8 + 6 unequal charges on the sphere S² with the Gaussian core exp(−3r²)

14 classical particles lie on the unit sphere in ℝ³: 8 of kind A with charge q = 1 and 6 of kind B with charge q = 2. A pair at chord distance r has the energy qq′ times exp(−3r²). Enclose the lowest total energy E₀.

Bounds are rounded outwards (lower ones down, upper ones up). Unless stated otherwise, gaps come from the printed bounds, and shares of the gap are rounded so that they add up.

With t = x·y = 1 − r²/2, two unit charges have f(t) = exp(6t − 6). The zonal polynomials of S² are P₁ = t, P₂ = (3t² − 1)/2, P₃ = (5t³ − 3t)/2, P₄ = (35t⁴ − 30t² + 3)/8, … By the addition theorem, Σ_ij z_i z_j P_k(t_ij) ≥ 0 for any weights z.

First take z = q. Then any h = Σ c_k P_k ≤ f with c₁, c₂, … ≥ 0 gives E₀ ≥ [400c₀ − 32h(1)]/2, as Σq = 20 and Σq² = 32. That is the Delsarte–Yudin problem for M = 25/2 ≈ 12.5 equal particles. If their low multipoles vanished, a particle's partners would have Σ t^j = M⟨t^j⟩ − 1, with the uniform average ⟨t^j⟩, that is −1, 3.1667, −1, 1.5, −1, 0.7857, … The best h of degree m touches f at the nodes t of their Gauss or Radau rule, with weights w, and proves 16 Σ w f. The table uses the unrounded t and w.
m | t (w) | f(t) | lower bound
1 | −2/23 (11.5) | 0.001471 | 0.27
2 | −1 (2.8), 0.206 (8.7) | 6.144×10⁻⁶, 0.008549 | 1.19
3 | −0.636 (5.41), 0.401 (6.09) | 5.455×10⁻⁵, 0.02745 | 2.67
4 | −1 (1.08), −0.432 (5.3), 0.463 (5.12) | 6.144×10⁻⁶, 0.0001855, 0.03984 | 3.279
5 | −0.936 (1.49), −0.390 (5.01), 0.469 (5) | 9.009×10⁻⁶, 0.0002385, 0.04140 | 3.332

A single h touches f at the same t for all pairs, whatever their charges. Instead give pairs of the kinds a and b their own h_ab = c_ab + Σ G_k[a, b] P_k ≤ f. If the matrices G_k are positive semidefinite, each multipole term T_k = ½ Σ_ij q_i q_j G_k[a_i, a_j] P_k(t_ij) is nonnegative, and E is a constant plus Σ_pairs qq′(f − h_ab) + Σ T_k. A certificate of degree 4, checked in interval arithmetic, is
h_AA = 0.05575 + 0.1492 P₁ + 0.1583 P₂ + 0.1138 P₃ + 0.0489 P₄
h_AB = 0.04743 + 0.1172 P₁ + 0.12 P₂ + 0.077 P₃ + 0.0267 P₄
h_BB = 0.03875 + 0.0921 P₁ + 0.091 P₂ + 0.0523 P₃ + 0.0146 P₄
The G_k pass an exact positivity test, with determinants 5.5×10⁻⁶, 5.3×10⁻⁶, 2.3×10⁻⁵, 1.1×10⁻⁶. The constant is qq′c_ab for each pair, less ½q² Σ_k G_k[a, a] for each particle:
E₀ ≥ 28 × 0.05575 + 96 × 0.04743 + 60 × 0.03875 − 4 × 0.4702 − 12 × 0.25 = 3.55848.

Semidefinite programs give the best certificates. The middle columns are the dual optimum's nearest shell with at least 0.05 partners, as t (partners), and are uncertified.
degree | A around A | A around B | B around B | lower bound | seconds
1 | −0.038 (7) | −0.079 (8) | −0.12 (5) | 0.27 | 0.06
2 | 0.277 (5.78) | 0.218 (5.6) | 0.159 (4.1) | 1.23 | 0.08
4 | 0.592 (3.56) | 0.477 (2.76) | 0.383 (2.96) | 3.562 | 0.1
5 | 0.643 (2.59) | 0.487 (3.11) | 0.386 (2.6) | 3.7447 | 0.1
6 | 0.62 (3.33) | 0.497 (2.27) | 0.399 (3.11) | 3.7546 | 0.2
10 | 0.621 (3.51) | 0.495 (2.02) | 0.406 (3.27) | 3.7638 | 0.3
18 | 0.62 (3.5) | 0.495 (2.04) | 0.406 (3.25) | 3.7644 | 0.7

The best of 800 numerical descents (point group C2) has its nearest pairs in these ranges (up to four in a row).
pairs | t (partners) | energy of all such pairs
A around A | 0.67 to 0.53 (3.25), 0.05 (0.5), −0.06 to −0.08 (1.75), −0.6 (0.5) | 1.40432
A around B | 0.57 to 0.42 (2.33), −0.09 to −0.2 (1), −0.29 to −0.46 (2.67), −0.61 (0.67) | 1.38590
B around B | 0.44 to 0.38 (3), −0.47 to −0.5 (1), −0.57 (0.67), −0.98 (0.33) | 1.03014
So 3.7644 ≤ E₀ ≤ 3.8204. Relative to the upper bound, the gap is 13% with a single h of degree 5, and with matrices 93% at degree 1, 68% at 2, 6.8% at 4, 2.0% at 5, 1.7% at 6, 1.5% at 10 and 1.5% at 18.

From unrounded values, the last gap comes from f − h on AB pairs (27%), f − h on AA pairs (25%), T₆ (15%), T₂ (6%) and other terms, each no larger (27% in all). In the degree-18 certificate, the top eigenvectors of G₁, G₂, …, times the charges, weight a B 1.53, 1.45, 1.3, 1.02, 0.55, −0.4 times as much as an A, against the charge ratio 2.